Bounds on the magnetization curve of the spin-1/2 Heisenberg antiferromagnet on the pendant-spin dice lattice, J = (1, 1/2, 1)

Spins 1/2 sit on the infinite dice lattice with one extra site hanging from every site. Its 2D cell has six sites (A, B1, B2, C1, C2, D), and B1(1,0) is B1 shifted by (1,0) cells. Each cell's nine bonds form three symmetry classes:
class 1, J₁ = 1: A–B1, A–B1(1,0), A–B1(0,1), A–B2, A–B2(−1,0), A–B2(0,−1) (making a connected net)
class 2, J₂ = 1/2: B1–C2, B2–C1 (to the pendant sites, making dimers)
class 3, J₃ = 1: A–D (to the pendant sites, making dimers)
H = Σ J Sᵢ·Sⱼ − h Σ Sᶻᵢ counts each bond once, with ħ = 1. Bound the ground-state energy per site e at every h ≥ 0, and the field h* at which all spins become polarized.

Decimal bounds and ranges are rounded outwards (lower ends down, upper ends up). Gaps and the trial energy's size come from the rounded bounds.

Let c₁, c₂, c₃ be the mean of ⟨S·S⟩ over each class, and m that of ⟨Sᶻ⟩, which by site letter is m = (1/6)m(A) + (1/3)m(B) + (1/3)m(C) + (1/6)m(D). Then e = c₁ + (1/6)c₂ + (1/6)c₃ − hm. A piece with total spin T has Tᶻ ≤ T, so any rising line under its levels, plotted against T, is an operator inequality in Tᶻ. Averaged over the piece's symmetry copies, it holds for these means in any state. S₁, S₂, … are a piece's spins as listed, and a sum of spins shares its letter with its quantum number.

The bond A–B1 has levels −3/4, 1/4 at T = 0, 1, so c₁ ≥ max[−3/4, m(A) + m(B) − 3/4].
The bond B1–C2 likewise gives c₂ ≥ max[−3/4, m(B) + m(C) − 3/4].
The bond A–D likewise gives c₃ ≥ max[−3/4, m(A) + m(D) − 3/4].
(a) On the seven-arm star {A, B1, B2, D, B1(1,0), B1(0,1), B2(−1,0), B2(0,−1)}, K = S₂+…+S₈ and T = S₁+K give S₁·K = (1/2)T(T+1) − (1/2)K(K+1) − 3/8. Its lowest level for each T is −3/4, −5/4, −7/4, −9/4, 7/4 at T = 0, 1, 2, 3, 4, and Tᶻ averages to m(A) + 6m(B) + m(D). So
  6c₁ + c₃ ≥ max[−9/4, 4m(A) + 24m(B) + 4m(D) − 57/4].
(b) On the four-arm star {A, B1, B2, D, B1(1,0)}, K = S₂+S₃+S₄+S₅ and T = S₁+K give S₁·K = (1/2)T(T+1) − (1/2)K(K+1) − 3/8. Its lowest level for each T is −1, −3/2, 1 at T = 1/2, 3/2, 5/2, and Tᶻ averages to m(A) + 3m(B) + m(D). So
  3c₁ + c₃ ≥ max[−3/2, (5/2)m(A) + (15/2)m(B) + (5/2)m(D) − 21/4].

Minimizing e under these, with c₁ ≤ 1/4, c₂ ≤ 1/4, c₃ ≤ 1/4, |m(A)| ≤ 1/2, |m(B)| ≤ 1/2, |m(C)| ≤ 1/2 and |m(D)| ≤ 1/2, gives a broken line:
h | optimal c₁, c₂, c₃ | optimal m(A), m(B), m(C), m(D) | e ≥
0 to 1/2 | −5/12, −3/4, 1/4 | 1/2, −1/6, 1/6, 1/2 | −1/2 − (1/6)h
1/2 to 7/8 | −5/12, −5/12, 1/4 | 1/2, −1/6, 1/2, 1/2 | −4/9 − (5/18)h
7/8 to 28/5 | −37/108, 11/108, −7/36 | 1/18, 19/54, 1/2, 1/2 | −29/81 − (61/162)h
above 28/5 | 1/4, 1/4, 1/4 | 1/2, 1/2, 1/2, 1/2 | 1/3 − (1/2)h
As e is concave in h, and its slope is at least −1/2, only the corners need proof, each by a positive combination of the inequalities:
  h = 0: e = (1/6)c₂ + (1/6)(6c₁ + c₃) ≥ −1/8 − 3/8 = −1/2
  h = 1/2: e = (1/12)(−m(A)) + (1/12)(−m(D)) + (1/6)(c₂ − m(B) − m(C)) + (1/6)(6c₁ + c₃) ≥ −1/24 − 1/24 − 1/8 − 3/8 = −7/12
  h = 7/8: e = (1/8)(−m(C)) + (1/8)(−m(D)) + (1/8)(c₁ − m(A) − m(B)) + (1/6)(c₂ − m(B) − m(C)) + (1/48)(c₃ − m(A) − m(D)) + (7/48)(6c₁ + c₃) ≥ −1/16 − 1/16 − 3/32 − 1/8 − 1/64 − 21/64 = −11/16
  h = 28/5: e = (17/10)(−m(C)) + (8/15)(−m(D)) + (8/15)(c₁ − m(A) − m(B)) + (1/6)(c₂ − m(B) − m(C)) + (1/90)(c₃ − m(A) − m(D)) + (7/90)(6c₁ + 2c₃ − 5m(A) − 15m(B) − 5m(D)) ≥ −17/20 − 4/15 − 2/5 − 1/8 − 1/120 − 49/60 = −37/15

Trial states give upper bounds. In the cone state the spins have azimuth 0° at A, 180° at B1, 180° at B2, 0° at C1, 0° at C2, 180° at D in every cell, and one polar angle θ. So e ≤ −(1/3) sin²θ + (1/3) cos²θ − (1/2)h cos θ, which is least at cos θ = (3/8)h, up to 1.
State 1 has A, C1 and C2 down and the rest up: c₁ = −1/4, c₂ = −1/4, c₃ = −1/4 and m = 0, so e ≤ −1/3.
State 2 has A down and the rest up: c₁ = −1/4, c₂ = 1/4, c₃ = −1/4 and m = 1/3, so e ≤ −1/4 − (1/3)h.
State 3 has all spins up: c₁ = 1/4, c₂ = 1/4, c₃ = 1/4 and m = 1/2, so e ≤ 1/3 − (1/2)h.

The pieces are added one at a time below. Gaps are relative to 0.333, the size of the trial energy at h = 0. The last column is what the inequalities allow once e is at most the trial energy, before that is rounded.
h | e ≥ from bonds | with (a) | with (b) | e ≤ | gap | m over its saturated value
0 | −1.000 | −0.500 | −0.500 | −0.333 (state 1) | 50% | ≤ 0.77
1 | −1.167 | −0.737 | −0.735 | −0.583 (state 2) | 46% | 0.16 to 0.82
2 | −1.500 | −1.125 | −1.112 | −0.916 (state 2) | 59% | 0.44 to 0.87
3 | −1.834 | −1.514 | −1.488 | −1.250 (state 2) | 71% | 0.53 to 0.94
4 | −2.167 | −1.903 | −1.865 | −1.666 (state 3) | 60% | 0.62 to 1.00
5 | −2.500 | −2.292 | −2.241 | −2.166 (state 3) | 23% | 0.71 to 1.00

Above h = 28/5 the lower bound equals the polarized state's energy, so h* ≤ 28/5. The cone is lower than that state up to h = 8/3. Small tilts εu, with u = 9, −4, −4, 0, 0, −1 on A, B1, B2, C1, C2, D, do better. As Σ(uᵢ − uⱼ)² is 1014, 32 and 100 by class, they change a cell's energy by ε²/2 times hΣSᵢuᵢ² − ΣJSᵢSⱼ(uᵢ − uⱼ)² = 57h − 565/2, which is negative for h < 565/114. So 4.956 ≤ h* ≤ 5.600.